Weighted clusters for the spin-1 bilinear-biquadratic model on a partly bond-decorated martini lattice, J = (0.2, 1), b = −0.5

Spins 1 sit on the infinite martini lattice with an extra site on each bond of one kind. Its 2D cell has seven sites (A1 to A3, B, C1 to C3), and B(0,−1) is B shifted by (0,−1) cells. Each cell's nine bonds form two symmetry classes:
class 1, J₁ = 0.2: A1–C1, A1–C2, A2–C1, A2–C3, A3–C2, A3–C3 (making hexagons)
class 2, J₂ = 1: A1–B(0,−1), A2–B, A3–B(−1,0) (original bonds, making three-arm stars)
H = Σ J [Sᵢ·Sⱼ + b (Sᵢ·Sⱼ)²] counts each bond once, with b = −0.5 and ħ = 1. Bound the ground-state energy per site, e.

Bounds are rounded outwards (lower ones down, upper ones up). Gaps and percentages come from the printed numbers.

Let c₁, c₂ be the means of ⟨S·S⟩ over each class and q₁, q₂ those of ⟨(S·S)²⟩ over each class. Then e = (6/35)c₁ + (3/7)c₂ − (3/35)q₁ − (3/14)q₂. One bond has S·S = −2, −1, 1 at total spin 0, 1, 2, with levels −0.8, −0.3, 0.1 in class 1; −4, −1.5, 0.5 in class 2. Term by term, e ≥ −(6/7) × 0.8 − (3/7) × 4 = −2.4000.

Any state bounds e from above. These repeat a unit along the given cell vectors, perhaps with commuting or disjoint gates on top, so that interval arithmetic can evaluate them on the infinite lattice.
optimized unit | repeated by | e ≤
seven unentangled spins | (1,0) (0,1) | −1.2 + 10⁻⁶
three 7-site clusters | (1,1) (1,−2) | −1.4448
two 7-site clusters joined by four 3-site and one 2-site gate | (1,0) (1,−2) | −1.4632

For Anderson's cluster bound, spread one cell's total couplings, 1.2 for c₁, 3 for c₂, −0.6 for q₁ and −1.5 for q₂, over the matching terms in a cluster, to make an operator W. Averaged over its symmetry copies, ⟨W⟩ = 7e in the ground state, so e ≥ λ/7 for its lowest eigenvalue λ. The weights can be tuned, and other terms added with weights that cancel over equivalent places, since neither changes that average. These are six of 38 clusters tried with tuned weights, each the best trade-off of bound and simplicity in its size range, except V, picked as a weaker contrast:
I, a class-1 bond with one of its three neighbours and one further site: A1, C1, B(0,−1), A3(1,−1)
II, a class-1 bond with two of its three neighbours and one further site: A1, C1, C2, B(0,−1), A3(1,−1)
III, A1 with its three neighbours and two further sites: A1, B(0,−1), C1, C2, A2(0,−1), A3(1,−1)
IV, A1 with its three neighbours and four further sites: A1, B(0,−1), C1, C2, A2(0,−1), A3(1,−1), C3(0,−1), C3(1,−1)
V, A1 with its three neighbours and four further sites: A1, B(0,−1), C1, C2, A2, A3, B, B(−1,0)
VI, B with its three neighbours and six further sites: B, A2, A1(0,1), A3(1,0), C1, C3, C1(0,1), C2(1,0), C2(0,1), C3(1,0)

The table has certified lower bounds on e, with the number of free weights in brackets. The gap is from a row's best bound to the best trial state's energy, relative to 1.0632, that state's depth below the infinite-temperature energy −0.4.
cluster | sites | bonds by class | equal weights | tuned weights | added pair terms | added four-site terms | gap | seconds
I | 4 | 1+2 | −1.8134 | −1.7374 (2) | none free | none free | 26% | <0.1
II | 5 | 2+2 | −1.6578 | −1.6260 (4) | −1.6260 (6) | −1.6260 (7) | 15% | <0.1
III | 6 | 2+3 | −1.5604 | −1.5410 (2) | −1.5402 (4) | −1.5402 (5) | 7.2% | 0.1
IV | 8 | 4+3 | −1.5178 | −1.5097 (4) | −1.4979 (12) | −1.4973 (32) | 3.2% | 2
V | 8 | 4+3 | −1.8895 | −1.8765 (4) | −1.8762 (14) | −1.8762 (57) | 39% | 6
VI | 10 | 6+3 | −1.4821 | none free | none free | not run | 1.8% | 7
The 6 sites of III beat the 8 of V by 0.336.

Number the sites of VI from 1 to 10. Equal weights put 0.2 for c₁ on 2–5, 2–6, 3–7, 3–9, 4–8, 4–10; 1 for c₂ on 1–2, 1–3, 1–4; −0.1 for q₁ on 2–5, 2–6, 3–7, 3–9, 4–8, 4–10; −0.5 for q₂ on 1–2, 1–3, 1–4. For total Sᶻ = 2, 3, 4, 5, 6, W's lowest levels are −10.3747, −10.3747, −10.3747, −9.6084, −8.8334, and no other sector goes below the least of them. Interval Cholesky factorization proves W ≥ −10.3747, so e ≥ −1.4821.

So −1.4821 ≤ e ≤ −1.4632, which is 0.2632 to 0.2821 below the unentangled state's −1.2.
uncertified mean | optimum of cluster VI | best trial state | difference × coefficient in e
c₁ | −1.1842 | −1.1193 | 0.0111
c₂ | −1.2777 | −1.2792 | −0.0006
q₁ | 2.2978 | 2.2067 | 0.0078
q₂ | 2.4945 | 2.4920 | 0.0005
The last column adds up to 0.0188, which differs from cluster VI's gap of 0.0189 owing to rounding.

Retuning cluster IV, without added terms, at other values of b gives these bounds, beside its uncertified means:
b | e ≥ | c₁ | c₂ | q₁ | q₂
−1.1 | −2.4158 | −1.24 | −1.22 | 2.50 | 2.56
−0.9 | −2.1114 | −1.25 | −1.24 | 2.49 | 2.55
−0.7 | −1.8091 | −1.26 | −1.26 | 2.47 | 2.53
−0.3 | −1.2142 | −1.28 | −1.29 | 2.40 | 2.46
−0.1 | −0.9243 | −1.29 | −1.31 | 2.36 | 2.40
0.3 | −0.3728 | −1.28 | −1.27 | 2.20 | 2.17
Used as a trial state at another b, the original ground state has energy e + ((6/35)q₁ + (3/7)q₂)(b + 0.5), which can't be below that row's bound. Since e ≤ −1.4632, b = 0.3 gives (6/35)q₁ + (3/7)q₂ ≥ (−0.3728 + 1.4632)/0.8 ≥ 1.363 and b = −1.1 gives (6/35)q₁ + (3/7)q₂ ≤ (−2.4158 + 1.4632)/(−0.6) ≤ 1.588.